Is there a gap in a four-state chain with the moves 01 ↔ 20, 03 ↔ 11 and 23 ↔ 31?

Each site of an infinite chain has the states |0⟩, |1⟩, |2⟩, |3⟩, and H = Σhᵢ, where hᵢ acts on 2 consecutive sites as P₁ + 2P₂ + P₃ + P₄, with orthogonal projectors on
P₁: |01⟩ + |20⟩
P₂: |03⟩ − 2|11⟩
P₃: |23⟩ − |31⟩
P₄: the span of |00⟩, |02⟩, |32⟩
Bound Δ, the infimum of the positive spectrum over all finite defects and domain walls between zero-energy states.

All bounds are rounded outwards (lower ones down, upper ones up). The percentage width comes from the printed bounds.

The moves conserve the count N(1) + N(2) + 2N(3). Up to period 3, the repeating patterns on which no term acts are 2, 3, 12 and 122.

Upper bounds. H maps a finite defect in such patterns only to other shapes and positions of it, and any positive level among these is at least Δ. A search of hundreds of defects for low levels gave these examples:
- …333 1 333… and …333 2 333… form a closed class, which stays in place. On it 2H = [[1,−1], [−1,3]]. Here the lowest level is (2 − √2)/2 ≤ 0.2929.
- …333 0 333…, …333 11 333…, …333 231 333… and …333 22 333… form a closed class, which stays in place. On it 10H = [[4,−8,0,0], [−8,21,−5,0], [0,−5,20,−5], [0,0,−5,15]]. Here the lowest level is at most 0.06242, a root of 20x³ − 80x² + 69x − 4.
- …222 1222 333… belongs to a closed class of 8 shapes, which stays in place. Here the lowest level is at most 0.0405713.

On 3 sites, h₁+h₂ splits the strings on which it acts into connected classes. Those with the lowest nonzero levels are:
000 (and 1 more with this spectrum): 2
001 020: [[3,1], [1,3]]/2, eigenvalues 1, 2
003 011 201 220: [[14,−8,0,0], [−8,21,5,0], [0,5,10,5], [0,0,5,5]]/10, characteristic polynomial 20x⁴ − 100x³ + 151x² − 77x + 8, eigenvalues 0.138, 0.798, 1.33, 2.73
010 200 (and 4 more with this spectrum): [[1,1], [1,3]]/2, characteristic polynomial 2x² − 4x + 1, eigenvalues (2 − √2)/2, (2 + √2)/2
013 203 211: [[5,5,0], [5,9,−8], [0,−8,16]]/10, characteristic polynomial x(5x² − 15x + 9), eigenvalues 0, (15 − 3√5)/10, (15 + 3√5)/10
021 (and 9 more with this spectrum): 1
023 031 103 111: [[15,−5,0,0], [−5,9,0,−8], [0,0,4,−8], [0,−8,−8,32]]/10, characteristic polynomial 50x⁴ − 300x³ + 487x² − 214x + 16, eigenvalues 0.0936, 0.547, 1.72, 3.64
032 112: [[7,−4], [−4,8]]/5, characteristic polynomial 5x² − 15x + 8, eigenvalues (15 − √65)/10, (15 + √65)/10
101 120 (and 3 more with this spectrum): [[1,1], [1,1]]/2, eigenvalues 0, 1
223 231 303 311: [[5,−5,0,0], [−5,10,0,−5], [0,0,4,−8], [0,−5,−8,21]]/10, characteristic polynomial x(20x³ − 80x² + 79x − 14), eigenvalues 0, 0.226, 1.21, 2.57

Lower bounds. Let εₘ be the least nonzero level of m consecutive terms with open ends. Terms more than 1 apart commute, so their products are ≥ 0, and ‖h‖ ≤ 2. Squaring the block and adding its translates, as Knabe did, then gives Δ ≥ (mεₘ − 2)/(m − 1), which no length below makes positive. More flexibly, a semidefinite program makes Σᵢⱼhᵢhⱼ/(m − |i − j|) − γΣhᵢ/m + Y⊗1 − 1⊗Y ≥ 0 on the block, where Y acts on the excited states of m − 1 terms, within each class of strings that they connect. Over all translates Y cancels and only distant products are missing, so H² ≥ γH and Δ ≥ γ.
m | largest matrix | εₘ ≥ | in the class of | unknowns in Y | γ | seconds
2 | 4 | 0.0935 | 023 | 6 | fails (≈ −1.3) | 0.04
3 | 8 | 0.0405 | 2223 | 68 | fails (≈ −0.14) | 0.1
4 | 16 | 0.0405 | 12223 | 475 | 0.0324 | 2
5 | 32 | 0.0405 | 122230 | 2876 | 0.0405712 | 9

What mattered at m = 4. Each version of that inequality is limited by a worst block state (uncertified), whose products at distance 0, 1, … add up to about the best γ, in units of its energy. With Y = 0 it has 47, 53, ≈0, ≈0% of its energy on successive terms (averaged over degenerate states), whereas Y forces equal shares.
version | % of its energy in the leading parts of h | products by distance | γ
Y = 0 | P₂: 66, P₃: 23, P₄: 11 | 1.657, −2.043, ≈0, ≈0 | none
no products beyond distance 1 | P₃: 60, P₂: 26, P₄: 14 | 1.257, −1.491 | none
full | P₃: 53, P₄: 26, P₂: 21, the rest: <1 | 1.2140, −1.2850, 0.1021, 0.0014 | 0.0324

So 0.0405712 ≤ Δ ≤ 0.0405713, a width of under 0.001% of the upper bound.